Raising a 2-RDM bound without knowing the answer: 10 electrons in 8 orbitals of the molecule C#CS

The molecule C₂H₂S (SMILES C#CS, with its heavy atoms numbered from the left). It lies in the xy plane. Bond lengths in Å: C1–C2 1.20; C2–S 1.69. We keep 10 electrons in 8 localized RHF/6-31G* orbitals, and freeze the other 20. Filled in the mean field: 1 = σ(C2–S), 2 = sp(S), 3 = π(C1–C2), 4 = πz(C1–C2), 5 = pz(S). Empty: 6 = π*(C1–C2), 7 = πz*(C1–C2), 8 = σ*(C2–S).

H = Σ h_pq E_pq + ½ Σ (pq|rs)(E_pq E_rs − δ_qr E_ps), where E_pq = a_p†a_q + b_p†b_q, and a and b annihilate up and down electrons. Our bounds are for this finite model, defined by these rounded integrals, with h_pq = h_qp, (pq|rs) = (qp|rs) = (rs|pq) and all others zero. Repulsion integrals under 12 were replaced by their mean field. All energies are in millihartree.
h11 = −4410, h22 = −3603, h33 = −3362, h44 = −3318, h55 = −3358, h66 = −3038, h77 = −3080, h88 = −3454, h12 = −198, h13 = 2, h18 = −156, h23 = 61, h26 = −7, h28 = 266, h36 = 409, h45 = −128, h47 = 396, h57 = 4, h68 = 20
(11|11) = 670, (11|22) = 364, (11|33) = 374, (11|44) = 359, (11|55) = 397, (11|66) = 388, (11|77) = 402, (11|88) = 560, (22|22) = 578, (22|33) = 205, (22|44) = 198, (22|55) = 449, (22|66) = 209, (22|77) = 221, (22|88) = 405, (33|33) = 482, (33|44) = 444, (33|55) = 228, (33|66) = 485, (33|77) = 446, (33|88) = 342, (44|44) = 487, (44|55) = 225, (44|66) = 452, (44|77) = 482, (44|88) = 330, (55|55) = 459, (55|66) = 230, (55|77) = 248, (55|88) = 398, (66|66) = 517, (66|77) = 470, (66|88) = 356, (77|77) = 506, (77|88) = 370, (88|88) = 528
(12|12) = 16, (13|13) = 21, (14|14) = 17, (15|15) = 27, (16|16) = 27, (17|17) = 27, (18|18) = 127, (25|25) = 78, (28|28) = 49, (34|34) = 20, (36|36) = 135, (37|37) = 14, (38|38) = 13, (46|46) = 14, (47|47) = 133, (57|57) = 19, (58|58) = 22, (67|67) = 20, (68|68) = 21, (78|78) = 24
(11|12) = 24, (11|18) = 62, (11|23) = −15, (11|28) = −71, (11|36) = −120, (11|45) = 33, (11|47) = −117, (22|18) = −79, (22|26) = −32, (22|28) = 17, (22|36) = −43, (22|47) = −42, (22|57) = 53, (33|18) = 90, (33|26) = 18, (33|28) = −36, (33|36) = −12, (33|57) = −39, (44|18) = 87, (44|26) = 16, (44|28) = −34, (44|57) = −46, (55|12) = 17, (55|18) = −60, (55|26) = −14, (55|28) = −17, (55|36) = −47, (55|45) = 12, (55|47) = −49, (55|57) = 44, (66|18) = 98, (66|26) = 19, (66|28) = −37, (66|57) = −43, (77|18) = 99, (77|26) = 16, (77|28) = −38, (77|47) = −12, (77|57) = −46, (88|12) = 13, (88|18) = 41, (88|28) = −41, (88|36) = −106, (88|45) = 23, (88|47) = −104
(12|18) = −17, (12|28) = −23, (13|16) = −22, (13|38) = 14, (13|68) = −19, (14|15) = 14, (14|17) = −20, (14|48) = 12, (14|78) = −18, (15|17) = −14, (15|25) = 21, (15|58) = −19, (15|78) = −14, (16|38) = −16, (16|68) = 23, (17|48) = −15, (17|78) = 24, (18|26) = 12, (18|36) = −42, (18|47) = −41, (18|57) = −32, (25|27) = 20, (25|58) = −18, (28|36) = 14, (28|47) = 13, (34|67) = 18, (36|45) = −20, (36|47) = 106, (37|46) = 14, (38|68) = −15, (45|47) = −24, (48|78) = −15

We want a good lower bound on the energy E of the lowest singlet, and will compare with a trial state only at the end. The variational 2-RDM (two-electron reduced density matrix) lower bound, or bootstrap, is a semidefinite program. Its unknowns are the one- and two-body moments (expectation values), and it minimizes ⟨H⟩ under conditions that the true state meets. The moments that it finds, the minimizer, need not be those of any state. They can be taken real, and averaged over spin rotations and the changes of orbitals' signs that leave H unchanged. We start with the sum rules ⟨N⟩ = 10, ⟨E_pq N⟩ = 10⟨E_pq⟩ and ⟨S²⟩ = 0, and with ⟨O†O⟩ ≥ 0 for every O that removes two electrons (the P condition), adds two (Q) or moves one (G). At each step we try further conditions, going on to larger ones, up to a limit, if none gains much. We shortlist them by their results, and from that list keep the cheapest that gains at least nine tenths as much as the best.

For orbital 1, say, α1 = a1†a1, β1 = b1†b1, α1′ = 1 − α1, n1 = E11, m1 = 2 − n1, S1 is its spin, and z1, s1 and d1 project on zero, single and double occupation. Numbers are computed in floating point unless they are called proved. Proved bounds are rounded outwards. Unproved energies and gains can be off by 1 in their last digit, as we round them so that they add up. Working uses the printed numbers, an expectation value given without working uses the unrounded moments, and a 0 may be a small number rounded.

Step 1. P, Q and G give −20904.776. We show a few of the moments, rounded, in units of 10⁻⁴.
moment | meaning | minimizer
n6 | electrons in π*(C1–C2) | 673
n7 | electrons in πz*(C1–C2) | 664
m3 | holes in π(C1–C2) | 650
m3n6 | holes in π(C1–C2) times electrons in π*(C1–C2) | 1075
m4n7 | holes in πz(C1–C2) times electrons in πz*(C1–C2) | 1048
m1n8 | holes in σ(C2–S) times electrons in σ*(C2–S) | 399
S3·S6 | spin correlation of π(C1–C2) and π*(C1–C2) | −147
S4·S7 | spin correlation of πz(C1–C2) and πz*(C1–C2) | −139
S3·S4 | spin correlation of π(C1–C2) and πz(C1–C2) | −89
E63E74 | electrons from π(C1–C2) to π*(C1–C2) and from πz(C1–C2) to πz*(C1–C2) | −2979
E63² | a pair from π(C1–C2) to π*(C1–C2) | −2706
E74² | a pair from πz(C1–C2) to πz*(C1–C2) | −2653

Erdahl's T1 condition is ⟨O†O + OO†⟩ ≥ 0 for any sum O of products of three annihilators. The three-body terms cancel. T2 is like T1, but for products of a creator followed by two annihilators. The negative eigenvalues of the whole T1 matrix, over spin orbitals, add up to −1284 in those units, with most weight on products of the orbitals 346 (9%), 168 (8%), 178 (8%) and 477 (5%). Those of T2 add up to −7788, led by 4†18 (3%), 7†36 (2%), 3†18 (2%) and 1†18 (2%).

To find the numbered tests, we scan thousands of simple inequalities at the minimizer, and pick a few that it breaks, favouring short ones with a large estimated gain.

(1) X = n6 − m3, the electrons in π(C1–C2) and π*(C1–C2) less 2, takes integer values, so X² ≥ X.
⟨X⟩ = ⟨n6 − m3⟩ = 673 − 650 = 23
⟨X²⟩ = ⟨m3 + n6 + 2 z3 + 2 d6 − 2 m3n6⟩ = 650 + 673 + 2(196) + 2(224) − 2(1075) = 13
⟨½X(X − 1)⟩ = ½(13) − ½(23) = −5, which is impossible.

(2) X = α3′ + α4′ − α6 takes integer values, so X(X − 1) ≥ 0.
⟨½X(X − 1)⟩ = ⟨α6 + α3′α4′ − α3′α6 − α4′α6⟩ = 337 + 39 − 318 − 71 = −13, which is impossible.

(3) This tests the amplitude for moving two electrons from σ(C2–S) and πz*(C1–C2) to πz(C1–C2) and σ*(C2–S) with the T2 operators u = b1†a1a8, v = b3†a1a6 and w = b4†a1a7, writing (u,v) for ⟨u†v + vu†⟩.
(u,u) = ⟨α1β1′α8 + α1′β1α8′⟩ = ⟨α1′ − α1′β1′ − α1′α8 + β1′α8⟩ = 109 − 90 − 108 + 91 = 2
(v,v) = ⟨α1β3′α6 + α1′β3α6′⟩ = ⟨α1′ − α1′β3′ − α1′α6 + β3′α6⟩ = 109 − 54 − 52 + 220 = 223
(w,w) = ⟨α1β4′α7 + α1′β4α7′⟩ = ⟨α1′ − α1′β4′ − α1′α7 + β4′α7⟩ = 109 − 37 − 34 + 216 = 254
(u,v) = ⟨−a8†b3†b1a6⟩ = −67
(u,w) = ⟨−a8†b4†b1a7⟩ = −68
(v,w) = ⟨−a7†b3†b4a6⟩ = 82
For O = 6u + v + w, (O,O) = 36(2) + 223 + 254 + 12(−67) + 12(−68) + 2(82) = −907, which is impossible.

Braces limit O to some orbitals. Three sets in braces give the orbitals for each of O's three factors. Doublet or quartet limits O to that spin. We can ask that a few orbitals have a positive reduced density matrix, with only the electron numbers and spins that the other orbitals can complete. Its higher moments are new unknowns, shared with any other condition on those orbitals. A triangle inequality says that the probabilities of an occupation pattern on three spin orbitals and of its opposite have a nonnegative sum.
A condition's cost is its number of Lagrange multipliers: one for an equation or inequality, and r(r + 1)/2 for each spin block with r rows, which makes 6304 for P, Q and G. Its least eigenvalue is that of its matrix at the current minimizer, in the moments' units, with a row for each distinct product of operators. Its gain is the rise in the bound when we add it and solve again. A density matrix has a row for each allowed state. Higher moments are chosen to make the least eigenvalue as large as possible, even where kept conditions share them.
To search for good orbitals for a type of condition, we estimate the gains of many choices, solve with up to three of the most promising, and list the best. Other candidates may just take the orbitals of a numbered test. In all we solve with 15 conditions, and list 11.
condition | cost | least eigenvalue | gain
(2) alone | 1 | – | 0.073
(3) with any coefficients | 6 | −25 | 0.788
density matrix of {3,6} | 15 | −1.3 | 0.016
(1) for every choice of orbitals | 28 | – | 0.017
quartet T2 on {1,4,8} | 45 | −27 | 0.150
density matrix of {3,4,6} | 105 | −0.88 | 0.125
T2 on {1,3}†{1,3}{6,8} | 172 | −34 | 0.626
T2 on {1,3,4}†{1}{6,7,8} | 216 | −25 | 0.862
T1 on {1,3,6,8} | 220 | −34 | 0.480
T1 on {6,8}{1,3,4}{6,7,8} | 345 | −30 | 0.578
all triangle inequalities | 1120 | −13 | 0.094
We keep (3) with any coefficients, and the bound rises to −20903.988.

Step 2. From here on we mostly pick moments that have changed a lot, or that a test below depends on.
moment | meaning | last minimizer | minimizer
d8 | σ*(C2–S) doubly occupied | 105 | 114
z5 | pz(S) empty | 11 | 12
S1·S6 | spin correlation of σ(C2–S) and π*(C1–C2) | 15 | −7
E83² | a pair from π(C1–C2) to σ*(C2–S) | −109 | −542
E13E86 | electrons from π(C1–C2) to σ(C2–S) and from π*(C1–C2) to σ*(C2–S) | 48 | 64

The negative eigenvalues of T1 add up to −1174, led by 346 (7%), 178 (7%), 168 (6%) and 118 (5%). Those of T2 add up to −7628, led by 4†18 (3%), 3†18 (3%), 8†18 (2%) and 8†47 (2%).

(4) This tests the amplitude for moving two electrons from π(C1–C2) and π*(C1–C2) to σ(C2–S) and σ*(C2–S) with the T1 operators u = a3b3a6, v = a1a3b8 and w = b1a3a8.
(u,u) = ⟨α3β3α6 + α3′β3′α6′⟩ = ⟨α6 + α3′β3′ − α3′α6 − β3′α6⟩ = 337 + 201 − 316 − 223 = −1, which is already impossible
(v,v) = ⟨α1α3β8 + α1′α3′β8′⟩ = ⟨β8 + α1′α3′ − α1′β8 − α3′β8⟩ = 126 + 37 − 90 − 44 = 29
(w,w) = ⟨β1α3α8 + β1′α3′α8′⟩ = ⟨α8 + β1′α3′ − β1′α8 − α3′α8⟩ = 126 + 47 − 90 − 43 = 40
(u,v) = ⟨a1†b8†b3a6⟩ = 25
(u,w) = ⟨−a8†b1†b3a6⟩ = −28
(v,w) = ⟨−a1†b8†b1a8⟩ = −14
For O = 2u − v + w, (O,O) = 4(−1) + 29 + 40 − 4(25) + 4(−28) − 2(−14) = −119, which is impossible.

(5) This tests the amplitude for moving two electrons from σ(C2–S) and πz*(C1–C2) to πz(C1–C2) and σ*(C2–S) with the T2 operators u = b8†a1a8, v = b6†a3a8 and w = b7†a4a8.
(u,u) = ⟨α1α8β8′ + α1′α8′β8⟩ = ⟨α8 − α1′α8 + α1′β8 − α8β8⟩ = 126 − 104 + 90 − 114 = −2, which is already impossible
(v,v) = ⟨α3β6′α8 + α3′β6α8′⟩ = ⟨α8 + α3′β6 − α3′α8 − β6α8⟩ = 126 + 223 − 43 − 47 = 259
(w,w) = ⟨α4β7′α8 + α4′β7α8′⟩ = ⟨α8 + α4′β7 − α4′α8 − β7α8⟩ = 126 + 217 − 31 − 40 = 272
(u,v) = ⟨−a3†b8†b6a1⟩ = −55
(u,w) = ⟨−a4†b8†b7a1⟩ = −58
(v,w) = ⟨−a3†b7†b6a4⟩ = 93
For O = 6u + v + w, (O,O) = 36(−2) + 259 + 272 + 12(−55) + 12(−58) + 2(93) = −711, which is impossible.

(6) W = 3 S5·S7 − S4·S5 vanishes unless pz(S) has an unpaired electron. If only orbital 7 has one too, W ≥ −9/4, and if only 4 has, W ≥ −¼. If both have, W is ½ in the quartet and −½ ± ½√13 in the doublets. So, rounding down, W ≥ −(19/8) s5.
⟨(19/8) s5 + 3 S5·S7 − S4·S5⟩ = (19/8)(33) + 3(−31) − 4 ≈ −18.6, which is impossible.

T2′ extends T2 by letting each of its two squares add its own single annihilators, on any of the same orbitals, to O.
We solve with 13 conditions, and list 9.
condition | cost | least eigenvalue | gain
(4) alone | 1 | – | 0.077
(5) alone | 1 | – | 0.202
(5) with any coefficients | 6 | −20 | 0.203
density matrix of {4,5,7} | 105 | −0.62 | 0.071
T2 on {3,6,8}†{8}{1,6,8} | 141 | −32 | 0.209
T1 on {1,3,6,8} | 220 | −34 | 0.452
(6) for every choice of orbitals | 336 | – | 0.019
T2′ on {1,3,6,8}†{1,8}{6,8} | 744 | −36 | 0.320
T1 on {6,7,8}{6,7,8}{1,3,4,5} | 744 | −39 | 0.711
We keep T1 on {6,7,8}{6,7,8}{1,3,4,5}, and the bound rises to −20903.277.

Step 3.
moment | meaning | last minimizer | minimizer
n6 | electrons in π*(C1–C2) | 673 | 660
z3 | π(C1–C2) empty | 201 | 188
S1·S6 | spin correlation of σ(C2–S) and π*(C1–C2) | −7 | 8
S6·S8 | spin correlation of π*(C1–C2) and σ*(C2–S) | 6 | −16
E73E64 | electrons from π(C1–C2) to πz*(C1–C2) and from πz(C1–C2) to π*(C1–C2) | 445 | 501

The negative eigenvalues of T1 add up to −821, led by 188 (7%), 477 (5%), 118 (5%) and 168 (4%). Those of T2 add up to −5823, led by 4†18 (2%), 7†18 (2%), 1†47 (2%) and 1†18 (2%).

(7) This tests the amplitude for moving a pair from σ(C2–S) to π(C1–C2) with the T1 operators u = a3b3a6, v = a1b1a6 and w = a3b4a7.
(u,u) = ⟨α3β3α6 + α3′β3′α6′⟩ = ⟨α6 + α3′β3′ − α3′α6 − β3′α6⟩ = 330 + 188 − 309 − 211 = −2, which is already impossible
(v,v) = ⟨α1β1α6 + α1′β1′α6′⟩ = ⟨α6 + α1′β1′ − α1′α6 − β1′α6⟩ = 330 + 71 − 34 − 39 = 328
(w,w) = ⟨α3β4α7 + α3′β4′α7′⟩ = ⟨α7 + α3′β4′ − α3′α7 − β4′α7⟩ = 328 + 98 − 50 − 206 = 170
(u,v) = ⟨a3†b3†b1a1⟩ = 50
(u,w) = ⟨a7†b4†b3a6⟩ = −30
(v,w) = 0
For O = 6u − v + w, (O,O) = 36(−2) + 328 + 170 − 12(50) + 12(−30) − 2(0) = −534, which is impossible.

We solve with 9 conditions, and list 5.
condition | cost | least eigenvalue | gain
(7) alone | 1 | – | 0.089
T1 on {1,3,6,8} | 220 | −18 | 0.230
T2′ on {5,6,7}†{6}{3,4} | 274 | −19 | 0.033
T1 on {1,3,8}{1,2,3,6}{2,3,6,8} | 796 | −20 | 0.471
T2 on {1,8}†{4,6,7}{3,4,5,6} | 991 | −16 | 0.388
We keep T1 on {1,3,8}{1,2,3,6}{2,3,6,8}, and the bound rises to −20902.806.

Step 4.
moment | meaning | last minimizer | minimizer
d8 | σ*(C2–S) doubly occupied | 99 | 95
z5 | pz(S) empty | 14 | 16
m1n6 | holes in σ(C2–S) times electrons in π*(C1–C2) | 144 | 94
n6n8 | electrons in π*(C1–C2) times electrons in σ*(C2–S) | 178 | 129
E63² | a pair from π(C1–C2) to π*(C1–C2) | −2638 | −2670

The negative eigenvalues of T1 add up to −665, led by 188 (8%), 477 (7%), 447 (5%) and 367 (5%). Those of T2 add up to −4982, led by 8†47 (3%), 7†47 (2%), 7†18 (2%) and 4†47 (2%).

(8) W = 5 S5·S7 − 3 S5·S6 vanishes unless pz(S) has an unpaired electron. If only orbital 7 has one too, W ≥ −15/4, and if only 6 has, W ≥ −¾. If both have, W is ½ in the quartet and −4 or 3 in the doublets. So W ≥ −4 s5.
⟨4 s5 + 5 S5·S7 − 3 S5·S6⟩ = 4(29) + 5(−23) − 3(8) = −23, which is impossible.

(9) This tests the amplitude for moving a pair from πz(C1–C2) to πz*(C1–C2) with the T1 operators u = a1a8b8, v = a1a7b7, w = a1a4b4 and x = a1a2b2.
(u,u) = ⟨α1α8β8 + α1′α8′β8′⟩ = ⟨α1′ − α1′α8 − α1′β8 + α8β8⟩ = 18
(v,v) = ⟨α1α7β7 + α1′α7′β7′⟩ = ⟨α1′ − α1′α7 − α1′β7 + α7β7⟩ = 237
(w,w) = ⟨α1α4β4 + α1′α4′β4′⟩ = ⟨1 − α1′ − α4′ − β4′ + α1′α4′ + α1′β4′ + α4′β4′⟩ = 9520
(x,x) = ⟨α1α2β2 + α1′α2′β2′⟩ = ⟨1 − α1′ − α2′ − β2′ + α1′α2′ + α1′β2′ + α2′β2′⟩ = 9883
(u,v) = ⟨a8†b8†b7a7⟩ = −3
(u,w) = ⟨a8†b8†b4a4⟩ = 259
(u,x) = ⟨a8†b8†b2a2⟩ = −326
(v,w) = ⟨a7†b7†b4a4⟩ = −1308
(v,x) = ⟨a7†b7†b2a2⟩ = 45
(w,x) = ⟨a4†b4†b2a2⟩ = −15
For O = 20u − 9v − 2w + x, (O,O) = 400(18) + 81(237) + 4(9520) + 9883 − 360(−3) − 80(259) + 40(−326) + 36(−1308) − 18(45) − 4(−15) = −6158, which is impossible.

We solve with 14 conditions, and list 10.
condition | cost | least eigenvalue | gain
(9) alone | 1 | – | 0.064
(8) alone | 1 | – | 0.004
(9) with any coefficients | 10 | −16 | 0.129
density matrix of {5,6,7} | 105 | −0.28 | 0.006
T1 on {1,4,7,8} | 220 | −15 | 0.148
T2 on {1,8}†{4,6,7}{3,4,5,6} | 991 | −10 | 0.195
all triangle inequalities | 1120 | −0.78 | 0.000
T2 on {4,5,6,7}†{6,7}{3,5,6} | 1200 | −19 | 0.162
T1 on {1,4}{1,5,6,7}{4,5,6,7,8} | 1264 | −22 | 0.342
quartet T2 on {1,4,5,7,8} | 1275 | −22 | 0.322
We keep T1 on {1,4}{1,5,6,7}{4,5,6,7,8}, and the bound rises to −20902.464.

Step 5.
moment | meaning | last minimizer | minimizer
n7 | electrons in πz*(C1–C2) | 649 | 645
m4n8 | holes in πz(C1–C2) times electrons in σ*(C2–S) | 161 | 129
S4·S5 | spin correlation of πz(C1–C2) and pz(S) | 2 | −5
S4·S7 | spin correlation of πz(C1–C2) and πz*(C1–C2) | −142 | −146
E73² | a pair from π(C1–C2) to πz*(C1–C2) | −156 | −277

The negative eigenvalues of T1 add up to −518, led by 188 (9%), 346 (6%), 347 (6%) and 367 (5%). Those of T2 add up to −4037, led by 8†47 (2%), 7†47 (2%), 4†57 (2%) and 6†36 (2%).

(10) This tests the amplitude for moving two electrons from σ(C2–S) and πz*(C1–C2) to πz(C1–C2) and σ*(C2–S) with the T2 operators u = b7†a4a7, v = b3†a3a4, w = b5†a4a5 and x = b8†a1a7.
(u,u) = ⟨α4α7β7′ + α4′α7′β7⟩ = ⟨α7 − α4′α7 + α4′β7 − α7β7⟩ = 322 − 295 + 198 − 199 = 26
(v,v) = ⟨α3β3′α4 + α3′β3α4′⟩ = ⟨β3′ − α3′β3′ + α3′α4′ − β3′α4′⟩ = 320 − 190 + 35 − 94 = 71
(w,w) = ⟨α4α5β5′ + α4′α5′β5⟩ = ⟨β5′ + α4′α5′ − α4′β5′ − α5′β5′⟩ = 29 + 10 − 14 − 14 = 11
(x,x) = ⟨α1α7β8′ + α1′α7′β8⟩ = ⟨α7 − α1′α7 + α1′β8 − α7β8⟩ = 322 − 23 + 78 − 42 = 335
(u,v) = ⟨a3†b7†b3a7⟩ = −41
(u,w) = ⟨−a5†b7†b5a7⟩ = −11
(u,x) = ⟨−a4†b8†b7a1⟩ = −54
(v,w) = ⟨a3†b5†b3a5⟩ = 5
(v,x) = 0
(w,x) = 0
For O = 6u + 3v + 3w + x, (O,O) = 36(26) + 9(71) + 9(11) + 335 + 36(−41) + 36(−11) + 12(−54) + 18(5) + 6(0) + 6(0) = −421, which is impossible.

We solve with 10 conditions, and list 6.
condition | cost | least eigenvalue | gain
(10) alone | 1 | – | 0.047
T1 on {1,2,4,7,8} | 875 | −21 | 0.158
quartet T2 on {3,4,5,6,7} | 1275 | −13 | 0.183
T2 on {3,5,7,8}†{1,4}{3,5,7} | 1476 | −9.4 | 0.065
T1 on {1,6,7}{3,4,7}{1,3,4,6,8} | 1602 | −11 | 0.224
T2 on {5,6,7}†{3,4,6}{5,6,7} | 1626 | −19 | 0.098
We keep T1 on {1,6,7}{3,4,7}{1,3,4,6,8}, and the bound rises to −20902.240.

We stop here, as the conditions' gains have become small next to their total so far.

How much is still missing? The bound has risen by 2.536, while the sum of T2's negative eigenvalues, in units of 10⁻³, has gone from −779 to −356. But that sum can't see what T2 itself misses, so a small one doesn't mean a small gap. To know, we need an upper bound.
A configuration lists the number of electrons in each orbital. The upper bound comes from a trial state, here the lowest singlet eigenvector, at −20897.490. Its main configurations, with their weights rounded down, are 22222000 93.2%, 22112110 1.9%, 22022200 1.6%, 22202020 1.5%, 02222002 0.49%, 12122101 0.20%. So the gap was 7.286 and is now 4.750, with 35% of it closed.

These five additions cost 4412. Leaving out each addition in turn would lose 0.353, 0.016, 0.315, 0.154 and 0.224. For comparison, P, Q and G would leave 3.471 with all of T1 at a cost of 15792, or 0.657 with all of T2′ at a cost of 164856.

For the conditions that we kept, the Lagrange multipliers write H as a constant plus terms with nonnegative expectation values (a sum-of-squares certificate, too long to print). Rounding them and the trial state, checking in exact arithmetic and rounding the result outwards proves −20902.240 ≤ E ≤ −20897.490.
Evaluating the certificate in the trial state shows where the remaining gap is, rounded so as to add up: 0.093 in P, 1.204 in Q, 2.273 in G, 0.221 in (3) with any coefficients, 0.058 in T1 on {6,7,8}{6,7,8}{1,3,4,5}, 0.408 in T1 on {1,3,8}{1,2,3,6}{2,3,6,8}, 0.170 in T1 on {1,4}{1,5,6,7}{4,5,6,7,8} and 0.323 in T1 on {1,6,7}{3,4,7}{1,3,4,6,8}.